The hyperfine ground state of a copper complex with 12 nuclei

A spin 1/2, S₁, has H = Σ A S₁·I (model values, MHz) with 1 × ⁶³Cu (I = 3/2, A = 50), 2 × ³⁵Cl (I = 3/2, A = 4), 1 × ³¹P (I = 1/2, A = 3) and 8 × ³⁵Cl (I = 3/2, A = −2). Bound the lowest energy E₀.

Bounds are rounded outwards (lower ones down, upper ones up), term by term in the sums for δ. Errors come from the printed bounds.

E₀ is at least the sum of the minima of H's parts, and for spins a ≤ b a dot product lies between −a(b+1) and ab. Nucleus by nucleus, E₀ ≥ −50×(1/2)×(3/2 + 1) − 2×4×(1/2)×(3/2 + 1) − 3×(1/2)×(1/2 + 1) − 8×2×(1/2)×(3/2) = −86.75.

Call the groups' total spins S₂ to S₅. A star of bonds has no sign problem, so by Perron–Frobenius the ground state has each at its largest size, K = 3/2 for S₂, 2×3/2 = 3 for S₃, 1/2 for S₄ and 8×3/2 = 12 for S₅. Lieb–Mattis gives its total spin, S = |3/2 + 3 + 1/2 − 12 − 1/2| = 15/2. The collinear state gives E₀ ≤ −(1/2)×(50×3/2 + 4×3 + 3×1/2 + 2×12) = −56.25, and group by group E₀ ≥ −50×(1/2)×(3/2 + 1) − 4×(1/2)×(3 + 1) − 3×(1/2)×(1/2 + 1) − 2×(1/2)×12 = −84.75.

Slice the couplings into nested layers, each with one coupling to a sum of spins S(…):
  46 S₁·S₂ ≥ −46×(1/2)×(3/2 + 1) = −57.5
  S₁·S(2,3) ≥ −1×(1/2)×(9/2 + 1) = −2.75
  3 S₁·S(2,3,4) ≥ −3×(1/2)×(5 + 1) = −9
  −2 S₁·S₅ ≥ −2×(1/2)×12 = −12
So E₀ ≥ −81.25.

The negative couplings give at least −12, and the positive ones can be treated better. For spin 1/2 and A > 0 the ground state has every group up and the central spin down, mixed with single flip-flops. Its energy is −ΣAK/2 − δ, where the secular equation reads δ = Σ A²K/(2ΣAK + 2δ − A). Here 2ΣAK = 177 and A²K = 50²×3/2 = 3750, 4²×3 = 48, 3²×1/2 = 4.5. The right side falls with δ, so upper and lower bounds alternate, starting from half the largest A:
  δ ≤ 25 gives δ ≥ 3750/177 + 48/223 + 4.5/224 ≥ 21.18 + 0.21 + 0.02 = 21.41
  δ ≥ 21.41 gives δ ≤ 3750/169.82 + 48/215.82 + 4.5/216.82 ≤ 22.09 + 0.23 + 0.03 = 22.35
  δ ≤ 22.35 gives δ ≥ 3750/171.7 + 48/217.7 + 4.5/218.7 ≥ 21.84 + 0.22 + 0.02 = 22.08
  δ ≥ 22.08 gives δ ≤ 3750/171.16 + 48/217.16 + 4.5/218.16 ≤ 21.91 + 0.222 + 0.021 = 22.153
So E₀ ≥ −12 − (177/4 + 22.153) = −78.403.

From above, couple spins of sizes a and b to c (a ⊗ b → c), step by step. In a coupled state Sᵢ acts as gᵢS(X) (projection theorem), with g = 1 at first. Joining X to Y adds the energy G times the product S(X)·S(Y), where G = Σ A gᵢgⱼ over the bonds between them:
  Align S(3,4) to 7/2: g = 1/7 for spin 1/2 and 6/7 for spin 3.
  S₁ with S₂, 1/2 ⊗ 3/2 → 1: product (2 − 0.75 − 3.75)/2 = −1.25, G = 50, energy −62.5; g scales by (0.75 − 1.25)/2 = −1/4 and 5/4.
  S(3,4) with S₅, 7/2 ⊗ 12 → 17/2: product (80.75 − 15.75 − 156)/2 = −45.5, G = 0, energy 0; g scales by (15.75 − 45.5)/80.75 = −7/19 and 26/19.
  S(1,2) with S(3,4,5), 1 ⊗ 17/2 → 15/2: product (63.75 − 2 − 80.75)/2 = −9.5, G = 4×(−6/19)×(−1/4) + 3×(−1/4)×(−1/19) − 2×(−1/4)×(26/19) = 79/76, energy −9.875.
So E₀ ≤ −62.5 − 9.875 = −72.375, with S = 15/2.

Diagonalizing 111 states certifies −74.776 ≤ E₀ ≤ −74.775 MHz. Measured from the upper end, and relative to the 18.525 that it gains below the collinear state, the errors are 65% for nuclei, 54% for groups, 35% for layers, 20% for δ and 13% for the coupled state. At total Sᶻ = 15/2, ⟨Sᶻ⟩ ≈ 0.317 for S₁, −1.199 for S₂, −2.646 for S₃, −0.441 for S₄ and 11.469 for S₅.